Deep tunnelling of CD₃ in 3-acetylthiophene

The CD₃ group of 3-acetylthiophene (SMILES CC(=O)c1ccsc1), with the dihedral O–C–C–C(also bonded to H and S) near 0°, turns about its C–C bond. In cm⁻¹, on 2π-periodic functions,

H = −2.69 d²/dφ² + V, V = 477(1 − cos 3φ)/2 − 4(1 − cos 6φ)/2.

V was fitted to MP2/def2-TZVP energies along a relaxed scan, and F = 2.69 comes from the reduced moment of inertia; the rounded numbers define H.

The ground state, of energy E₀, has period 2π/3. The lowest level whose state gains a phase exp(2πi/3) over that angle lies higher by δ. Bound δ without subtracting two energies. All claims are about this model, not about experiment.

Bounds on E₀, δ and the integrals M and R are rounded outwards (lower ones down, upper ones up), but the tabulated q± and ψ± to the nearest. Ratios, percentages and bounds on δ come from the printed numbers.

Put θ = 3φ, let ψ be the ground state, and write M = ∫ψ² dθ and R = ∫ψ⁻² dθ over one period. Write the other state as fψ, with f(θ + 2π) = exp(2πi/3)f(θ). Then δ = min 24.21∫ψ²|f′|²/∫ψ²|f|². Over any period f changes by √3|f|, so by Cauchy–Schwarz 3|f|² ≤ R∫ψ²|f′|², and δ ≥ 72.63/(MR). Since 4·4 < 477, V rises all the way from θ = 0 to π, and ψ falls. Now try f = 1 + (exp(2πi/3) − 1)t, with t(θ) = R⁻¹∫₀^θ ψ⁻². It has |f|² = 1 − 3t(1 − t), and ψ²t ≤ θ/R up to π, so ∫ψ²|f|² ≥ M − 3π²/R and δ ≤ 72.63/(MR − 3π²).

A rough E₀ is enough. With c = cos θ, exp(2.06c) has local energy 131.7624 − 188.6274c + 106.7376c² ≥ 48.4, which is Barta's lower bound. The state cos^8(θ/2) has ⟨c⟩ = 8/9 and energy 24.21·8²/60 + 477/18 − 4·17/(9·10) ≈ 25.82 + 26.50 − 0.76. So 48.4 ≤ E₀ ≤ 51.6.

Start at the barrier top with ψ = 1, ψ′ = 0, and follow ψ″ = qψ, q = (V − E₀)/24.21, into the well. By Sturm's comparison a larger q makes ψ larger. On 6 steps of 30°, use q₊ = (max V − 48.4)/24.21 or q₋ = (min V − 51.6)/24.21, with values of ψ± at each step's end:

θ | V | q₋ | q₊ | ψ₋ | ψ₊
180° to 150° | 477.0 to 444.0 | 16.21 | 17.70 | 4.18 | 4.58
150° to 120° | 444.0 to 354.8 | 12.52 | 16.34 | 28.0 | 38.3
120° to 90° | 354.8 to 234.5 | 7.555 | 12.65 | 134 | 263
90° to 60° | 234.5 to 116.3 | 2.670 | 7.687 | 407 | 1280
60° to 30° | 116.3 to 31.0 | −0.8528 | 2.803 | 729 | 3930
30° to 0° | 31.0 to 0.0 | −2.131 | −0.7207 | held | 7190

The first entries are cosh(4.026π/6) and cosh(4.208π/6). ψ₋ is held constant from the step on which it would turn down, since the true ψ keeps rising. Integrating exactly, M ≤ 2∫ψ₊² ≤ 4.19×10⁷ and R ≤ 2∫ψ₋⁻² ≤ 0.498, which already proves δ ≥ 3.48×10⁻⁶ cm⁻¹. The table refines the steps, and its starred rows use 51.409 ≤ E₀ ≤ 51.41, from 11 plane waves and a Schur complement.

steps | M | R | δ | upper/lower | time
6 | [997000, 4.19×10⁷] | [0.475, 0.498] | [3.48×10⁻⁶, 0.000154] | 44 | 1 ms
20 | [4090000, 1.36×10⁷] | [0.4764, 0.4813] | [1.10×10⁻⁵, 3.73×10⁻⁵] | 3.4 | 2 ms
100 | [6340000, 8920000] | [0.4770, 0.4795] | [1.69×10⁻⁵, 2.41×10⁻⁵] | 1.43 | 9 ms
500 | [6900000, 8200000] | [0.4772, 0.4793] | [1.84×10⁻⁵, 2.21×10⁻⁵] | 1.20 | 40 ms
2500 | [7020000, 8060000] | [0.4773, 0.4792] | [1.88×10⁻⁵, 2.17×10⁻⁵] | 1.15 | 200 ms
2500* | [7080000, 7142000] | [0.479028, 0.479051] | [2.122×10⁻⁵, 2.142×10⁻⁵] | 1.0094 | 200 ms
20000* | [7107100, 7115100] | [0.4790374, 0.4790408] | [2.1308×10⁻⁵, 2.1334×10⁻⁵] | 1.0012 | 1.3 s

At 2500 steps the rough E₀ accounts for 93% of ln(upper/lower). In the end E₀ is known to 0.001 cm⁻¹ and δ to 2.6×10⁻⁸, or 0.12% of itself; subtraction would need both levels to 10 digits (uncertified, it gives 2.1321×10⁻⁵). Half a tunnelling period of the CD₃ group in 3-acetylthiophene is about 7.8×10⁻⁷ s. Mathieu's deep-well formula 145.26·√(2/π)·s^(3/4)·exp(−4√s), with s = 477/24.21 ≈ 19.7026 and the term −4(1 − cos 6φ)/2 ignored, gives 2.11×10⁻⁵, or 0.990 times the lower bound.

Gaps and ratios use the printed bounds unless stated. Intermediate decimals and uncertified values are each rounded from full precision. The final bounds are the row with 20000 steps, and the worked staircase is the first row.